A rotating quantum dot: 5 electrons (3 up, 2 down) with angular momentum 4 at coupling 2

In the 2D continuum and in oscillator units, 5 electrons (3 up, 2 down) have H = Σ (pᵢ² + rᵢ²)/2 + Σ 2/rᵢⱼ, with ten pairs. Bound the lowest energy E with total angular momentum 4.

Final and intermediate bounds are rounded outwards (lower ones down, upper ones up), with their coefficients rounded in the safe direction. Gaps come from the printed bounds.

1. No repulsion. Angular momentum 4 takes at least 4 quanta, so E ≥ 4 + 5 = 9.

2. A tangent. 1/r is convex in r², so 1/r ≥ 3/(2d) − r²/(2d³) for any d > 0, which leaves a solvable oscillator. The sum of rᵢⱼ² is the particle number times the sum of squared distances from the centre of mass, so only the relative modes soften, to a frequency Ω. Here Ω² = 1 − 10/d³ and the constant is 30/d. The 4 quanta cost 1 each in the centre of mass and Ω < 1 otherwise, so with zero-point motion the oscillators give at least 1 + 8Ω. At and near the optimized d:
d = 2.3: Ω = √(1 − 10/2.3³) ≥ 0.4220 and E ≥ 1 + 8·0.4220 + 30/2.3 ≥ 17.419
d = 2.54: Ω = √(1 − 10/2.54³) ≥ 0.6243 and E ≥ 1 + 8·0.6243 + 30/2.54 ≥ 17.805
d = 3.2: Ω = √(1 − 10/3.2³) ≥ 0.8335 and E ≥ 1 + 8·0.8335 + 30/3.2 = 17.043

3. A determinant. Fill the unit oscillator's orbitals, labelled by right and left circular quanta: (0,0) (1,0) (2,0) for spin up; (0,0) (1,0) for spin down. The pair distribution follows from the form factors ⟨a|e^(ik·r)|b⟩, quoted without e^(−x/2), where x = k²/2. Each mode contributes the Laguerre polynomial Lₙ(y) on the diagonal, and the squared modulus (m!/n!)y^(n−m)[Lₘ^(n−m)(y)]² between m < n quanta, with y = x/2. The squared form factors between different orbitals are x/2 for (0,0)(1,0); x²/8 for (0,0)(2,0); x − x²/2 + x³/16 for (1,0)(2,0).
The diagonal form factors sum to 5 − 2x + x²/8, whose square is 25 − 20x + 21x²/4 − x³/2 + x⁴/64.
Exchange removes the sum of all squared moduli, 3 + 3x²/4 − x³/8 + x⁴/64 (spin up) and 2 + x²/4 (spin down).
Halving the rest, Σ⟨e^(ik·rᵢⱼ)⟩ = (10 − 10x + 17x²/8 − 3x³/16)e^(−x). By Fourier transformation, xʲe^(−x) adds to ⟨rˢ⟩ the Gaussian's value times (−s/2)(1 − s/2)…(j − 1 − s/2).
In Σ⟨1/rᵢⱼ⟩ the powers of x count as 1, 1/2, 3/4, 15/8 times √(π/2), which gives (10 − 5 + 51/32 − 45/128)·√(π/2) ≤ 7.8235.
No particle can lose a quantum, so the centre of mass is in its ground state, and the relative motion has the oscillator energy 4 + 4 = 8, half of it kinetic.

4. The upper bound. Stretching only the relative coordinates by t gives ⟨H⟩ ≤ 1 + 4/t² + 4t² + 15.647/t. At t = 1.39, E ≤ 22.056.

Result: 17.805 ≤ E ≤ 22.056. The gap is 32.6% of the trial energy's rise above step 1, 13.056.

The single tangent and the same determinant at other couplings, with gaps relative to the upper bound's rise above 9:
Coupling 0.4: 10.9408 ≤ 1 + 8·√(1 − 2/2.1³) + 6/2.1 ≤ E ≤ 1 + 4(1.09² + 1/1.09²) + 3.1294/1.09 ≤ 11.9902, a gap of 35.1%
Coupling 1.2: 14.525 ≤ 1 + 8·√(1 − 6/2.34³) + 18/2.34 ≤ E ≤ 1 + 4(1.25² + 1/1.25²) + 9.3882/1.25 ≤ 17.321, a gap of 33.6%
Coupling 3: 21.587 ≤ 1 + 8·√(1 − 15/2.75³) + 45/2.75 ≤ E ≤ 1 + 4(1.53² + 1/1.53²) + 23.4705/1.53 ≤ 27.413, a gap of 31.6%
Coupling 5: 28.401 ≤ 1 + 8·√(1 − 25/3.1³) + 75/3.1 ≤ E ≤ 1 + 4(1.76² + 1/1.76²) + 39.1175/1.76 ≤ 36.908, a gap of 30.5%
Coupling 10: 42.85 ≤ 1 + 8·√(1 − 50/3.8³) + 150/3.8 ≤ E ≤ 1 + 4(2.2² + 1/2.2²) + 78.235/2.2 ≤ 56.75, a gap of 29.1%